# Second-order perturbation theory made rigorous with dressed annihilators: one C–N σ bond and one N–H σ bond of oxamide with the three bonds at N5 in one plane

Oxamide (C₂H₄N₂O₂, SMILES NC(=O)C(N)=O, with its heavy atoms numbered from the left), with the three bonds at N5 in one plane. Bond lengths in Å: C4–N5 1.34; N5–H10 1.01. We keep 4 electrons in 4 localized RHF/6-31G orbitals, and freeze the other 42. Filled in the mean field: 1 = σ(C4–N5), 2 = σ(N5–H10). Empty: 3 = σ*(N5–H10), 4 = σ*(C4–N5).

H = Σ h_pq E_pq + ½ Σ (pq|rs) (E_pq E_rs − δ_qr E_ps), where E_pq = a†_p↑ a_q↑ + a†_p↓ a_q↓. It is defined by these rounded integrals, in units of 10 millihartree, with h_pq = h_qp and (pq|rs) = (qp|rs) = (rs|pq). Any others are zero.
h11 = −277, h22 = −259, h33 = −148, h44 = −143, h12 = −21, h13 = −3, h14 = 26, h23 = −28, h24 = 5, h34 = 3
(11|11) = 80, (11|22) = 49, (11|33) = 44, (11|44) = 71, (22|22) = 77, (22|33) = 68, (22|44) = 47, (33|33) = 67, (33|44) = 43, (44|44) = 69
(12|12) = 2, (13|13) = 2, (14|14) = 17, (23|23) = 17, (24|24) = 2, (34|34) = 2
(11|12) = 1, (11|13) = −1, (11|14) = −4, (11|23) = 12, (11|24) = −3, (11|34) = 1, (22|12) = 3, (22|13) = 3, (22|14) = −12, (22|23) = 6, (33|12) = 2, (33|13) = 2, (33|14) = −11, (33|24) = 1, (44|12) = 1, (44|13) = −1, (44|14) = −1, (44|23) = 12, (44|24) = −3, (44|34) = 1
(12|13) = 2, (12|14) = −2, (12|23) = 1, (12|24) = −2, (12|34) = −1, (13|23) = −1, (13|24) = −1, (13|34) = −2, (14|23) = −5, (14|24) = −1, (14|34) = −1, (23|34) = 1, (24|34) = 2

Proved bounds are rounded outwards, and the gaps between them come from the printed numbers. Means, estimates and other approximate numbers below are rounded one at a time, so a list of them can miss its exact total in the last digit, and one that shows as zero may just be small.

The aim is to bound the lowest energy E of 4 electrons from below. The plan, which follows Hastings, is to square operators that annihilate the ground state to first order in the repulsion. Write E12 for E_pq with p = 1 and q = 2, n1 = E11, T12 = E12 + E21, a1 = a_1↑ and |A|² = A†A.

## Normal order about the mean field

The mean-field determinant Φ = |2200⟩ has the energy −723, which is worked out below. Let i and j run over its filled orbitals and a and b over its empty ones, and count holes and excited electrons by x1 = 2 − n1, x2 = 2 − n2, x3 = n3 and x4 = n4. Then
H = −723 + F + V + V† + W,
where V = ½ Σ (ia|jb) E_ai E_bj excites two electrons:
V = E31² − E31E32 − E31E42 + 8.5 E41² − 5 E41E32 − E41E42 + 8.5 E32² + E42²
W is the rest of the repulsion, written with operators X_pq (p ≤ q) that give zero on Φ: the de-excitations E_ia, the T_ij and T_ab, and δn_p, which is n_p less its value in Φ. It is Σ (pq|rs) X_pq† X_rs, with a factor ½ on each term in which neither X is a de-excitation. That leaves a one-electron operator F. It is the Fock operator, measured from Φ,
101 x1 + 86 x2 + 57 x3 + 74 x4 − 17 T12 + T13 + T24 + 5 T34
less the self-repulsion that W gives to a single hole or excited electron, which is ½ Σ_k (ik|kj) or ½ Σ_c (ac|cb), summed over the orbitals on its own side:
F = 60 x1 + 46.5 x2 + 22.5 x3 + 38.5 x4 − 15 T12 + T13 + T24 + 4.5 T34

## A trial state

H is small enough to diagonalize numerically, so we use the ground state and its energy to choose a short trial state, allowing up to seven configurations and 26 determinants in all. For an upper bound, mix these configurations, where |↑↓20⟩ means a†_1↑ a†_2↓ a†_3↑ a†_3↓ acting on the vacuum, and so on:
φ1 = |2200⟩
φ2 = |2020⟩
φ3 = |0202⟩
φ4 = |↑↑↓↓⟩ − 2|↑↓↑↓⟩ + |↑↓↓↑⟩ + |↓↑↑↓⟩ − 2|↓↑↓↑⟩ + |↓↓↑↑⟩
φ5 = |↑↓20⟩ − |↓↑20⟩
φ6 = |↑↓02⟩ − |↓↑02⟩
φ7 = |↑2↓0⟩ − |↓2↑0⟩
The determinant |2200⟩ has the energy −2·277 − 2·259 + 80 + 77 + 4·49 − 2·2 = −723. By the Slater–Condon rules, the lower triangle of ⟨φi|H + 723|φj⟩ is
φ1: 0
φ2: 17, 192
φ3: 17, 0, 249
φ4: −30, −24, −24, 2796
φ5: 2, −30, 0, −24, 428
φ6: 2, 0, −30, −30, 4, 476
φ7: 2, −2, −2, 18, 28, −4, 236
Take ψ = 100 φ1 − 9 φ2 − 7 φ3 + φ4 − φ5 − φ6 − φ7. Then ⟨ψ|H + 723|ψ⟩ = −30039 and ⟨ψ|ψ⟩ = 10148, so E ≤ −723 − 30039/10148 ≤ −725.96.

For comparison, second-order perturbation theory lowers the energy by Σ (ia|jb)(2 (ia|jb) − (ib|ja))/(ε_a + ε_b − ε_i − ε_j). With the diagonal of the Fock matrix as ε, and one term for each set of orbitals, that is 4/316 + 2/301 + 84/318 + 289/350 + 2/335 + 289/286 + 4/320 ≈ 2.14. It is an estimate, and not a bound in either direction.

## Dropping the rest of the repulsion

W gives zero on Φ, so dropping it costs nothing at first order. But it has to be nonnegative, and the factor ½, or the rounding of the integrals, can spoil that. Here T12² has the coefficient 1, |E13|² has 2 and each of their cross terms 2, whose square is more than the product. Add a little of some |X|², and pay for that out of F, using |E_ia|² ≤ x_i + x_a, δn_p² ≤ 2 x_p, and T_pq² ≤ 2 x_p + 2 x_q for two filled or two empty orbitals. Where W has some to spare, it can give to F instead, because an integer q has q² ≥ ±q. We tune these amounts numerically for the best bound, together with the weights of the squares in the next section.

Since the δn add up to zero, δn4 can be eliminated, and an exact Cholesky factorization of the coefficients then shows that
W + 1.3 δn3² + 3.2 δn4² + 1.3 T12² + 3.2|E13|² + 4.5|E24|² + 1.2 T34² − 5.8 δn1² ≥ 0.
The terms after W are at most 7.1 x2 + 8.2 x3 + 13.3 x4, which comes out of F.

## Dressing the annihilators

To first order the ground state is (1 − ½ Σ t_iajb E_ai E_bj) Φ, for some amplitudes t. To that order it is annihilated by a_a + θ_a and by a_i† + θ_i, where
θ_a = Σ t_iajb a_i E_bj (summed over i, j, b) and θ_i = −Σ t_iajb a_a† E_bj (summed over a, j, b).
Square each of these with a weight w_p, and add its partner w_p |θ_p†|², and the same for spin down. The squares contain w_p x_p, which comes out of F. Their cross terms add up to exactly V + V† if
t_iajb = (ia|jb)/(w_i + w_a + w_j + w_b).
What remains is the anticommutator w_p (θ†θ + θθ†), in which the partner has cancelled the terms with six fermion operators. To bound it, expand θ = Σ c_m m, where each m is a different product of three operators that create holes or excited electrons. Each m†m + mm† is at most 1. If m and m′ have no factor in common, m† anticommutes with m′. If they share one or two factors, their cross terms are at most ½ |c c′| or |c c′| times the number of holes and excited electrons in the spin orbitals that they don't share.

The constants add up to the second-order formula with w_a in place of ε_a and −w_i in place of ε_i, so the weights should be as large as F allows. Its coefficients of x, after paying for W, are (60, 39.4, 14.3, 25.2). There are as many holes as excited electrons, so a chemical potential can move any amount from one side to the other. Only the sums w_i + w_a matter, and the tightest limit is about w2 + w3 ≤ 53.7. It can be worth exceeding a limit, but then the leftover one-electron operator goes negative, and that is paid for below. To avoid that, some must also be kept back for the cross terms, and a term b T_pq between two filled or two empty orbitals needs the amounts kept back from them to have a product of about b² or more. We alternate between tuning and adjusting what is kept back for the cross terms, and stop after three adjustments. Tuning the weights numerically, together with the changes to W, gives
w1 = 26, w2 = 17, w3 = 17, w4 = 23
The second-order formula then gives 4/86 + 2/77 + 84/83 + 289/98 + 2/89 + 289/68 + 4/80 ≈ 8.36.
With Σ for the sum over the two spins, and rounding up,
θ1 = −(2/86) a3†E31 + (1/77) a3†E32 + (1/83) a3†E42 − (17/98) a4†E41 + (5/83) a4†E32 + (1/89) a4†E42
26 Σ (θ1†θ1 + θ1θ1†) ≤ 1.93 + 0.37 x1 + 0.49 x2 + 0.58 x3 + 0.52 x4
θ2 = (1/77) a3†E31 + (5/83) a3†E41 − (17/68) a3†E32 + (1/83) a4†E31 + (1/89) a4†E41 − (2/80) a4†E42
17 Σ (θ2†θ2 + θ2θ2†) ≤ 2.37 + 0.43 x1 + 0.35 x2 + 0.46 x3 + 0.5 x4
θ3 = (2/86) a1E31 − (1/77) a1E32 − (1/83) a1E42 − (1/77) a2E31 − (5/83) a2E41 + (17/68) a2E32
17 Σ (θ3†θ3 + θ3θ3†) ≤ 2.37 + 0.58 x1 + 0.54 x2 + 0.31 x3 + 0.37 x4
θ4 = (17/98) a1E41 − (5/83) a1E32 − (1/89) a1E42 − (1/83) a2E31 − (1/89) a2E41 + (2/80) a2E42
23 Σ (θ4†θ4 + θ4θ4†) ≤ 1.71 + 0.53 x1 + 0.58 x2 + 0.39 x3 + 0.31 x4

Subtracting all this leaves the one-electron operator
32.09 x1 + 20.44 x2 − 4.44 x3 + 0.5 x4 − 15 T12 + T13 + T24 + 4.5 T34
It is zero in Φ. Filling the lowest eigenvectors of its matrix, with their eigenvalues bounded in exact arithmetic, shows that it is never below −0.57. Hence
E ≥ −723 − 1.93 − 2.37 − 2.37 − 1.71 − 0.57 = −731.95

The lower bound is at most 5.99 below the upper bound. Evaluating each nonnegative part in ψ shows where that slack lies.

| part | slack |
| --- | --- |
| the squares of the dressed operators | 3.41 |
| their partners | 0.06 |
| the bounds on the anticommutators | 0.14 |
| the dropped W, and the bounds on the terms added to it | 1.28 |
| the leftover one-electron operator | 1.10 |

We also tried keeping parts of |E14|² and |E23|² back from W and dressing them too, but that raised the bound by only about 0.04, so we stay with the simpler proof. For such a try we roughly estimate each de-excitation's gain, and take up to four, in the order of their orbitals, from those whose estimates are over 8% of the largest.

## Result

So −731.95 ≤ E ≤ −725.96 is proved for this Hamiltonian. The window is 5.99 wide (about 60 millihartree), against the 2.96 by which the upper bound lies below the mean-field determinant. Diagonalizing in floating point gives E ≈ −726.04, which isn't part of the proof.

# The same method for one C–N σ bond and one N–H σ bond of oxamide with the three bonds at N5 each 24° out of plane

Oxamide (C₂H₄N₂O₂, SMILES NC(=O)C(N)=O, with its heavy atoms numbered from the left), with the three bonds at N5 each 24° out of plane. Bond lengths in Å: C4–N5 1.34; N5–H10 1.01. We keep 4 electrons in 4 localized RHF/6-31G orbitals, and freeze the other 42. Filled in the mean field: 1 = σ(C4–N5), 2 = σ(N5–H10). Empty: 3 = σ*(N5–H10), 4 = σ*(C4–N5).

H = Σ h_pq E_pq + ½ Σ (pq|rs) (E_pq E_rs − δ_qr E_ps), where E_pq = a†_p↑ a_q↑ + a†_p↓ a_q↓. It is defined by these rounded integrals, in units of 10 millihartree, with h_pq = h_qp and (pq|rs) = (qp|rs) = (rs|pq). Any others are zero.
h11 = −280, h22 = −257, h33 = −151, h44 = −148, h12 = −23, h13 = −5, h14 = 24, h23 = −26, h24 = 7, h34 = 2
(11|11) = 80, (11|22) = 50, (11|33) = 46, (11|44) = 71, (22|22) = 75, (22|33) = 67, (22|44) = 48, (33|33) = 66, (33|44) = 44, (44|44) = 68
(12|12) = 3, (13|13) = 2, (14|14) = 17, (23|23) = 17, (24|24) = 2, (34|34) = 2
(11|12) = 2, (11|13) = 1, (11|14) = −3, (11|23) = 12, (11|24) = −3, (22|12) = 4, (22|13) = 3, (22|14) = −11, (22|23) = 4, (22|24) = −1, (33|12) = 2, (33|13) = 2, (33|14) = −10, (33|23) = −1, (33|24) = −1, (44|12) = 1, (44|14) = −2, (44|23) = 12, (44|24) = −2
(12|13) = 2, (12|14) = −1, (12|24) = −2, (12|34) = −2, (13|24) = −2, (13|34) = −2, (14|23) = −6, (14|24) = −1, (23|34) = 1, (24|34) = 2

The aim is to bound the lowest energy E of 4 electrons from below.

## Normal order about the mean field

The mean-field determinant Φ = |2200⟩ has the energy −725, which is worked out below. Let i and j run over its filled orbitals and a and b over its empty ones, and count holes and excited electrons by x1 = 2 − n1, x2 = 2 − n2, x3 = n3 and x4 = n4. Then
H = −725 + F + V + V† + W,
where V = ½ Σ (ia|jb) E_ai E_bj excites two electrons:
V = E31² − 2 E31E42 + 8.5 E41² − 6 E41E32 − E41E42 + 8.5 E32² + E42²
W is the rest of the repulsion, written with operators X_pq (p ≤ q) that give zero on Φ: the de-excitations E_ia, the T_ij and T_ab, and δn_p, which is n_p less its value in Φ. That leaves a one-electron operator F. It is the Fock operator, measured from Φ,
103 x1 + 85 x2 + 56 x3 + 71 x4 − 17 T12 + 2 T13 + T14 + T24 + 2 T34
less the self-repulsion that W gives to a single hole or excited electron, which is ½ Σ_k (ik|kj) or ½ Σ_c (ac|cb), summed over the orbitals on its own side:
F = 61.5 x1 + 46 x2 + 22 x3 + 36 x4 − 14 T12 + 2 T13 + T14 + T24 + 2 T34

## A trial state

H is small enough to diagonalize numerically, so we use the ground state and its energy to choose a short trial state, allowing up to seven configurations and 26 determinants in all. For an upper bound, mix these configurations, where |↑2↓0⟩ means a†_1↑ a†_2↑ a†_2↓ a†_3↓ acting on the vacuum, and so on:
φ1 = |2200⟩
φ2 = |2020⟩
φ3 = |0202⟩
φ4 = |↑↑↓↓⟩ − 2|↑↓↑↓⟩ + |↑↓↓↑⟩ + |↓↑↑↓⟩ − 2|↓↑↓↑⟩ + |↓↓↑↑⟩
φ5 = |↑2↓0⟩ − |↓2↑0⟩
φ6 = |↑↓02⟩ − |↓↑02⟩
φ7 = |0022⟩
The determinant |2200⟩ has the energy −2·280 − 2·257 + 80 + 75 + 4·50 − 2·3 = −725. By the Slater–Condon rules, the lower triangle of ⟨φi|H + 725|φj⟩ is
φ1: 0
φ2: 17, 189
φ3: 17, 0, 246
φ4: −36, −24, −24, 2766
φ5: 4, 0, 0, 12, 234
φ6: 2, 0, −32, −12, −4, 464
φ7: 0, 17, 17, −36, 0, 0, 433
Take ψ = 200 φ1 − 18 φ2 − 14 φ3 + 2 φ4 − 3 φ5 − 2 φ6 + φ7. Then ⟨ψ|H + 725|ψ⟩ = −127937 and ⟨ψ|ψ⟩ = 40595, so E ≤ −725 − 127937/40595 ≤ −728.15.

For comparison, second-order perturbation theory lowers the energy by Σ (ia|jb)(2 (ia|jb) − (ib|ja))/(ε_a + ε_b − ε_i − ε_j). With the diagonal of the Fock matrix as ε, and one term for each set of orbitals, that is 4/318 + 112/315 + 289/348 + 2/330 + 289/282 + 4/312 ≈ 2.24.

## Dropping the rest of the repulsion

W gives zero on Φ, so dropping it costs nothing at first order. But it has to be nonnegative, and the factor ½, or the rounding of the integrals, can spoil that. Here |E13|² has the coefficient 2, T34² has 1 and each of their cross terms −2, whose square is more than the product. Add a little of some |X|², and pay for that out of F, using |E_ia|² ≤ x_i + x_a, δn_p² ≤ 2 x_p, and T_pq² ≤ 2 x_p + 2 x_q for two filled or two empty orbitals. Where W has some to spare, it can give to F instead, because an integer q has q² ≥ ±q.

Since the δn add up to zero, δn4 can be eliminated, and an exact Cholesky factorization of the coefficients then shows that
W + 2.4 δn3² + 4.2 δn4² + 1.1 T12² + 2|E13|² + 2.4|E24|² + 1.4 T34² − 5.8 δn1² − 2.8 δn2² ≥ 0.
The terms after W are at most −1.6 x1 + 1.8 x2 + 9.6 x3 + 13.6 x4, which comes out of F.

## Dressing the annihilators

The constants add up to the second-order formula with w_a in place of ε_a and −w_i in place of ε_i, so the weights should be as large as F allows. Its coefficients of x, after paying for W, are (63.1, 44.2, 12.4, 22.4). Only the sums w_i + w_a matter, and the tightest limit is about w2 + w3 ≤ 56.6. It can be worth exceeding a limit, but then the leftover one-electron operator goes negative, and that is paid for below. Tuning the weights numerically, together with the changes to W, gives
w1 = 25, w2 = 19, w3 = 19, w4 = 30
The second-order formula then gives 4/88 + 112/93 + 289/110 + 2/104 + 289/76 + 4/98 ≈ 7.74.
With Σ for the sum over the two spins, and rounding up,
θ1 = −(2/88) a3†E31 + (2/93) a3†E42 − (17/110) a4†E41 + (6/93) a4†E32 + (1/104) a4†E42
25 Σ (θ1†θ1 + θ1θ1†) ≤ 1.55 + 0.33 x1 + 0.43 x2 + 0.51 x3 + 0.46 x4
θ2 = (6/93) a3†E41 − (17/76) a3†E32 + (2/93) a4†E31 + (1/104) a4†E41 − (2/98) a4†E42
19 Σ (θ2†θ2 + θ2θ2†) ≤ 2.17 + 0.39 x1 + 0.31 x2 + 0.45 x3 + 0.49 x4
θ3 = (2/88) a1E31 − (2/93) a1E42 − (6/93) a2E41 + (17/76) a2E32
19 Σ (θ3†θ3 + θ3θ3†) ≤ 2.17 + 0.48 x1 + 0.45 x2 + 0.31 x3 + 0.38 x4
θ4 = (17/110) a1E41 − (6/93) a1E32 − (1/104) a1E42 − (2/93) a2E31 − (1/104) a2E41 + (2/98) a2E42
30 Σ (θ4†θ4 + θ4θ4†) ≤ 1.86 + 0.62 x1 + 0.68 x2 + 0.49 x3 + 0.38 x4

Subtracting all this leaves the one-electron operator
36.28 x1 + 23.33 x2 − 8.36 x3 − 9.31 x4 − 14 T12 + 2 T13 + T14 + T24 + 2 T34
It is zero in Φ. Filling the lowest eigenvectors of its matrix, with their eigenvalues bounded in exact arithmetic, shows that it is never below −0.8. Hence
E ≥ −725 − 1.55 − 2.17 − 2.17 − 1.86 − 0.8 = −733.55

The lower bound is at most 5.40 below the upper bound.

| part | slack |
| --- | --- |
| the squares of the dressed operators | 2.83 |
| their partners | 0.06 |
| the bounds on the anticommutators | 0.12 |
| the dropped W, and the bounds on the terms added to it | 1.17 |
| the leftover one-electron operator | 1.22 |

We also tried keeping parts of |E14|² and |E23|² back from W and dressing them too, but tuning showed that little or nothing is worth keeping, so we stay with the simpler proof.

## Result

So −733.55 ≤ E ≤ −728.15 is proved for this Hamiltonian. The window is 5.40 wide (about 54 millihartree), against the 3.15 by which the upper bound lies below the mean-field determinant. Diagonalizing in floating point gives E ≈ −728.23, which isn't part of the proof.

# The same method for one C–N σ bond and one N–H σ bond of oxamide with the three bonds at N5 each 40° out of plane

Oxamide (C₂H₄N₂O₂, SMILES NC(=O)C(N)=O, with its heavy atoms numbered from the left), with the three bonds at N5 each 40° out of plane. Bond lengths in Å: C4–N5 1.34; N5–H10 1.01. We keep 4 electrons in 4 localized RHF/6-31G orbitals, and freeze the other 42. Filled in the mean field: 1 = σ(C4–N5), 2 = σ(N5–H10). Empty: 3 = σ*(N5–H10), 4 = σ*(C4–N5).

H = Σ h_pq E_pq + ½ Σ (pq|rs) (E_pq E_rs − δ_qr E_ps), where E_pq = a†_p↑ a_q↑ + a†_p↓ a_q↓. It is defined by these rounded integrals, in units of 10 millihartree, with h_pq = h_qp and (pq|rs) = (qp|rs) = (rs|pq). Any others are zero.
h11 = −284, h22 = −255, h33 = −156, h44 = −153, h12 = −27, h13 = −7, h14 = 20, h23 = −21, h24 = 7, h34 = 1
(11|11) = 79, (11|22) = 52, (11|33) = 48, (11|44) = 70, (22|22) = 72, (22|33) = 66, (22|44) = 49, (33|33) = 66, (33|44) = 46, (44|44) = 68
(12|12) = 3, (13|13) = 2, (14|14) = 17, (23|23) = 17, (24|24) = 2, (34|34) = 2
(11|12) = 2, (11|13) = 3, (11|14) = −3, (11|23) = 10, (11|24) = −2, (22|12) = 5, (22|13) = 2, (22|14) = −10, (22|23) = 2, (22|24) = −2, (22|34) = −1, (33|12) = 3, (33|13) = 1, (33|14) = −9, (33|23) = −2, (33|24) = −1, (44|12) = 1, (44|13) = 2, (44|14) = −2, (44|23) = 11, (44|24) = −2
(12|13) = 2, (12|23) = −1, (12|24) = −2, (12|34) = −2, (13|24) = −2, (13|34) = −2, (14|23) = −6, (14|24) = −1, (24|34) = 2

The aim is to bound the lowest energy E of 4 electrons from below.

## Normal order about the mean field

The mean-field determinant Φ = |2200⟩ has the energy −725, which is worked out below. Let i and j run over its filled orbitals and a and b over its empty ones, and count holes and excited electrons by x1 = 2 − n1, x2 = 2 − n2, x3 = n3 and x4 = n4. Then
H = −725 + F + V + V† + W,
where V = ½ Σ (ia|jb) E_ai E_bj excites two electrons:
V = E31² − 2 E31E42 + 8.5 E41² − 6 E41E32 − E41E42 + 8.5 E32² + E42²
W is the rest of the repulsion, written with operators X_pq (p ≤ q) that give zero on Φ: the de-excitations E_ia, the T_ij and T_ab, and δn_p, which is n_p less its value in Φ. That leaves a one-electron operator F. It is the Fock operator, measured from Φ,
104 x1 + 82 x2 + 53 x3 + 66 x4 − 20 T12 + T13 − T14 − T23 + T24 − T34
less the self-repulsion that W gives to a single hole or excited electron, which is ½ Σ_k (ik|kj) or ½ Σ_c (ac|cb), summed over the orbitals on its own side:
F = 63 x1 + 44.5 x2 + 19 x3 + 31 x4 − 16.5 T12 + T13 − T14 − T23 + T24 − T34

## A trial state

H is small enough to diagonalize numerically, so we use the ground state and its energy to choose a short trial state, allowing up to seven configurations and 26 determinants in all. For an upper bound, mix these configurations, where |↑↓02⟩ means a†_1↑ a†_2↓ a†_4↑ a†_4↓ acting on the vacuum, and so on:
φ1 = |2200⟩
φ2 = |2020⟩
φ3 = |0202⟩
φ4 = |↑↑↓↓⟩ − 2|↑↓↑↓⟩ + |↑↓↓↑⟩ + |↓↑↑↓⟩ − 2|↓↑↓↑⟩ + |↓↓↑↑⟩
φ5 = |↑↓02⟩ − |↓↑02⟩
φ6 = |↑↓20⟩ − |↓↑20⟩
φ7 = |0022⟩
The determinant |2200⟩ has the energy −2·284 − 2·255 + 79 + 72 + 4·52 − 2·3 = −725. By the Slater–Condon rules, the lower triangle of ⟨φi|H + 725|φj⟩ is
φ1: 0
φ2: 17, 178
φ3: 17, 0, 241
φ4: −36, −24, −24, 2682
φ5: 2, 0, −38, 0, 444
φ6: 0, −38, 0, 0, 4, 408
φ7: 0, 17, 17, −36, 0, −2, 421
Take ψ = 500 φ1 − 47 φ2 − 35 φ3 + 6 φ4 − 5 φ5 − 4 φ6 + 4 φ7. Then ⟨ψ|H + 725|ψ⟩ = −827285 and ⟨ψ|ψ⟩ = 253964, so E ≤ −725 − 827285/253964 ≤ −728.25.

For comparison, second-order perturbation theory lowers the energy by Σ (ia|jb)(2 (ia|jb) − (ib|ja))/(ε_a + ε_b − ε_i − ε_j). With the diagonal of the Fock matrix as ε, and one term for each set of orbitals, that is 4/314 + 112/305 + 289/340 + 2/318 + 289/270 + 4/296 ≈ 2.32.

## Dropping the rest of the repulsion

W gives zero on Φ, so dropping it costs nothing at first order. But it has to be nonnegative, and the factor ½, or the rounding of the integrals, can spoil that. Here |E13|² has the coefficient 2, T34² has 1 and each of their cross terms −2, whose square is more than the product. Add a little of some |X|², and pay for that out of F, using |E_ia|² ≤ x_i + x_a, δn_p² ≤ 2 x_p, and T_pq² ≤ 2 x_p + 2 x_q for two filled or two empty orbitals. Where W has some to spare, it can give to F instead, because an integer q has q² ≥ ±q.

Since the δn add up to zero, δn4 can be eliminated, and an exact Cholesky factorization of the coefficients then shows that
W + 0.4 δn3² + 1.3 δn4² + 0.7 T12² + 1.8|E13|² + 1.5|E24|² + T34² − 2.9 δn1² − 0.5 δn2² ≥ 0.
The terms after W are at most 0.3 x1 + 2.4 x2 + 4.6 x3 + 6.1 x4, which comes out of F.

## Dressing the annihilators

The constants add up to the second-order formula with w_a in place of ε_a and −w_i in place of ε_i, so the weights should be as large as F allows. Its coefficients of x, after paying for W, are (62.7, 42.1, 14.4, 24.9). Only the sums w_i + w_a matter, and the tightest limit is about w2 + w3 ≤ 56.5. It can be worth exceeding a limit, but then the leftover one-electron operator goes negative, and that is paid for below. Tuning the weights numerically, together with the changes to W, gives
w1 = 26, w2 = 18, w3 = 18, w4 = 27
The second-order formula then gives 4/88 + 112/89 + 289/106 + 2/98 + 289/72 + 4/90 ≈ 8.11.
With Σ for the sum over the two spins, and rounding up,
θ1 = −(2/88) a3†E31 + (2/89) a3†E42 − (17/106) a4†E41 + (6/89) a4†E32 + (1/98) a4†E42
26 Σ (θ1†θ1 + θ1θ1†) ≤ 1.74 + 0.37 x1 + 0.49 x2 + 0.57 x3 + 0.52 x4
θ2 = (6/89) a3†E41 − (17/72) a3†E32 + (2/89) a4†E31 + (1/98) a4†E41 − (2/90) a4†E42
18 Σ (θ2†θ2 + θ2θ2†) ≤ 2.29 + 0.4 x1 + 0.32 x2 + 0.48 x3 + 0.52 x4
θ3 = (2/88) a1E31 − (2/89) a1E42 − (6/89) a2E41 + (17/72) a2E32
18 Σ (θ3†θ3 + θ3θ3†) ≤ 2.29 + 0.5 x1 + 0.46 x2 + 0.32 x3 + 0.39 x4
θ4 = (17/106) a1E41 − (6/89) a1E32 − (1/98) a1E42 − (2/89) a2E31 − (1/98) a2E41 + (2/90) a2E42
27 Σ (θ4†θ4 + θ4θ4†) ≤ 1.81 + 0.62 x1 + 0.67 x2 + 0.48 x3 + 0.37 x4

Subtracting all this leaves the one-electron operator
34.81 x1 + 22.16 x2 − 5.45 x3 − 3.9 x4 − 16.5 T12 + T13 − T14 − T23 + T24 − T34
It is zero in Φ. Filling the lowest eigenvectors of its matrix, with their eigenvalues bounded in exact arithmetic, shows that it is never below −1.04. Hence
E ≥ −725 − 1.74 − 2.29 − 2.29 − 1.81 − 1.04 = −734.17

The lower bound is at most 5.92 below the upper bound.

| part | slack |
| --- | --- |
| the squares of the dressed operators | 2.94 |
| their partners | 0.06 |
| the bounds on the anticommutators | 0.14 |
| the dropped W, and the bounds on the terms added to it | 1.13 |
| the leftover one-electron operator | 1.63 |
| rounding of the total and of the rows above | 0.02 |

We also tried keeping parts of |E14|² and |E23|² back from W and dressing them too, but that raised the bound by only about 0.07, so we stay with the simpler proof.

## Result

So −734.17 ≤ E ≤ −728.25 is proved for this Hamiltonian. The window is 5.92 wide (about 59 millihartree), against the 3.25 by which the upper bound lies below the mean-field determinant. Diagonalizing in floating point gives E ≈ −728.37, which isn't part of the proof.